C⁵⁺ beside a point charge of −1 at a separation of 0.3: a short moment bootstrap, with its complete proof

An electron moves around two fixed point charges on the z axis: A, of charge 6, at z = −0.15, and B, of charge −1, at z = 0.15. Its distances are a from A and b from B. E is the ground-state energy. In atomic units, without the constant Coulomb energy between A and B,
  H = −∇²/2 + V, with V = 1/b − 6/a.
A large variational calculation gives a computed E, which guides the searches but is not used in the proofs. The task is to bound E from both sides without a basis set, by a proof that can be checked by hand.

Use the prolate spheroidal coordinates λ = 10(a + b)/3 and μ = 10(a − b)/3, and let p = λ² − μ², so that λ ≥ 1, −1 ≤ μ ≤ 1 and V = 140μ/(3p) − 100λ/(3p). The lowest state is unique and has no nodes, so it is a function of λ and μ. With Δ = ∇²,
  |∇λ|² = 400(λ² − 1)/(9p), |∇μ|² = 400(1 − μ²)/(9p), ∇λ·∇μ = 0, Δλ = 800λ/(9p), Δμ = −800μ/(9p).

Let ψ be the lowest state, ⟨X⟩ the mean of X with weight |ψ|², and g = ∇ ln ψ. For any function f, ⟨f(H − E)⟩ = 0, which after integrating by parts reads
  ⟨f|g|²/2 + f(V − E) − Δf/4⟩ = 0.
For any vector field Y, integrating by parts gives
  ⟨Y·g + div Y/2⟩ = 0,
where div(h∇v) = ∇h·∇v + hΔv. Here Y and ∇f must stay bounded near the charges, have no jumps, and grow at most like a power, so that no boundary term is left. The bootstrap keeps a few of these identities, forgets that they come from a wave function, and allows any probability distribution of the configuration and of g that satisfies them. The bound is the lowest energy of any allowed distribution. An identity that this distribution already satisfies can't improve it alone. One that it violates may not either, if other distributions tie with it. To prove a bound, add the identities with multipliers, so that f and Y become sums. Completing the square in g gives
  ⟨f(V − E) − Δf/4 + div Y/2 − |Y|²/(2f)⟩ ≤ 0, provided that f ≥ 0.
So if the function in these brackets is nowhere negative with E₀ in place of E, then (E − E₀)⟨f⟩ ≥ 0, and E ≥ E₀. “Proved” means that this was verified rigorously for all configurations by Bernstein subdivision. Proved bounds are rounded outwards, the window comes from the printed bounds, and its percentage is rounded up. Limits are for ε → 0⁺, and a vanishing probability can still add to a mean that is large there. The distributions are rounded, so they meet even the kept identities only to within about 3% of their terms.

Each round scans a list of 18 simple identities for single additions, taking each f with its matching Y. It also looks for groups, by adding all the identities up to some degree and, if they gain, dropping the least useful in turn. It sets aside additions that gain too little, are numerically doubtful, or would bring more than 6 new identities or 9 in all. Of the rest it keeps the one with the largest estimate of ln(old gap/new gap)/(n + 1), even if another has a better bound. Here n is the number of identities added, and the gap is to the computed E. Any other additions shown are picked afterwards, and only if their bounds are worse and don't nearly tie. The tests on the distributions also come afterwards, and play no part in the choice.

Start with (1) and (2):
  (1) f = 1: ⟨|g|²⟩/2 + 140⟨μ/p⟩/3 − 100⟨λ/p⟩/3 − E = 0.
  (2) Y = ∇λ: ⟨∇λ·g⟩ + 400⟨λ/p⟩/9 = 0.
With f = 1 and Y = 1.8∇λ, E ≥ −72 is proved.
The allowed distribution with the lowest energy is about this one (computed), which no wave function has:
  probability 1 at λ = 1/ε + 1, μ = 0 (far away, in the midplane), with g = −1.8∇λ
  probability 3.6ε at λ = 1, μ = ε − 1 (at A), with g = −1.8∇λ

Round 1. Some of the candidate identities, tested on this distribution with E = −72:
  (3) f = λ²: ⟨λ²|g|²⟩/2 + 200⟨1/p⟩/9 − 200⟨λ²/p⟩/3 − 100⟨λ³/p⟩/3 + 140⟨λ²μ/p⟩/3 − E⟨λ²⟩ = 0.
    Here the left side tends to +∞.
  (4) Y = λ²∇λ: ⟨λ²∇λ·g⟩ + 800⟨λ³/p⟩/9 − 400⟨λ/p⟩/9 = 0.
    Here the left side tends to −∞.
  (5) Y = λ∇μ: ⟨λ∇μ·g⟩ − 400⟨λμ/p⟩/9 = 0.
    Here the left side is 0 + 80.0 ≈ 80.0.
  (6) Y = ∇μ: ⟨∇μ·g⟩ − 400⟨μ/p⟩/9 = 0.
    Here the left side is 0 + 80.0 ≈ 80.0.
  (7) Y = μ²∇λ: ⟨μ²∇λ·g⟩ + 400⟨λμ²/p⟩/9 = 0.
    Here the left side is 0 + 80.0 ≈ 80.0.
Adding identities to those kept so far would give (computed):
  (3) and (4): E ≥ −54
  (5): E ≥ −36
  (6): E ≥ −16
  (7): no gain (meaning under about 1% of what is left to gain)
Keep (6). The optimum is near f = 1 and Y = 0.861∇λ + 0.952∇μ.
The search goes on, and adds identities in three more rounds. A short proof is then sought for each round in turn, from the last back, and this is the latest round that gives one. The best bound proved along the way, by Bernstein subdivision, is E ≥ −15.116, with f = 1 + 0.0155λ − 0.062μ − 0.024μ² and Y = (0.8929 − 0.046μ − 0.028μ²)∇λ + 0.988∇μ.

For a short proof, settle for E₀ = −16.7. Try larger and larger scales for the multipliers, rounding them to whole numbers one at a time and optimizing the rest again. The shortest proof found has f = 22 and Y = 19∇λ + 21∇μ. Then
  Δf = 0
  div Y = 800(19λ − 21μ)/(9p)
  |Y|² = 144400(λ² − 1)/(9p) + 19600(1 − μ²)/p
  U = f(V − E₀) − Δf/4 + div Y/2 = (5000λ + 4200μ + 16533p)/(45p)
No term of f is negative, so it remains to show that 2fU ≥ |Y|². Multiply by D = 45(λ² − μ²), which is positive:
  2DU = 10000λ + 8400μ + 33066λ² − 33066μ²
  D|Y|² = 160000 + 722000λ² − 882000μ²
  N = D(2fU − |Y|²) = −160000 + 220000λ + 184800μ + 5452λ² + 154548μ²
Take out squares, and factors that can't be negative in any configuration:
  N = 3000(4 + 7μ)² + 800(281 + 6λ)(λ − 1) + 16800(1 + μ) + 652λ² + 7548μ²
In the final forms, every term is a product of squares and of factors that are nonnegative in the allowed ranges, so N ≥ 0 everywhere, and E ≥ −16.7.

For an upper bound, try ψ = P exp(−S), with S = αλ and P a polynomial. With the parameters optimized (computed), a constant polynomial gives −9.87.
For one more term in it, 10 candidates are tried. The best, and a few of those that do clearly worse, would give:
  μ³: −12.19
  μ: −14.36
  λμ²: −9.88
  λ³: −9.87
Keep μ.
The other nine are tried for the next term, and are listed in the same way:
  λ³: −14.36
  λμ²: −14.85
  μ³: −14.36
  μ²: −14.97
  λ²: −14.36
Keep μ².

Take S = 5λ/6 and P = 8 − 9μ + 4μ². By the variational principle E ≤ ⟨WP² + |∇P|²/2⟩/⟨P²⟩, where ⟨X⟩ is now the mean of X with weight exp(−2S). Here
  W = V + ΔS/2 − |∇S|²/2 = 10(125 + 30λ + 378μ − 125λ²)/(81p)
  P² = 64 − 144μ + 145μ² − 72μ³ + 16μ⁴
  |∇P|²/2 = 200(81 − 144μ − 17μ² + 144μ³ − 64μ⁴)/(9p)
The volume element is proportional to λ² − μ², with μ from −1 to 1 and λ from 1 to ∞. Every integrand is then a polynomial times exp(−kλ), and the integrals Aₙ of λⁿ exp(−kλ) obey Aₙ = A₀ + nAₙ₋₁/k.
With the exact means, ⟨P²⟩ ≈ 110.08 and ⟨WP² + |∇P|²/2⟩ ≈ −1647.3, which proves E ≤ −14.96.

Together, −16.7 ≤ E ≤ −14.96, a window of 1.74. The continuum starts at 0, so the state is bound, and the window is at most 12% of its binding energy.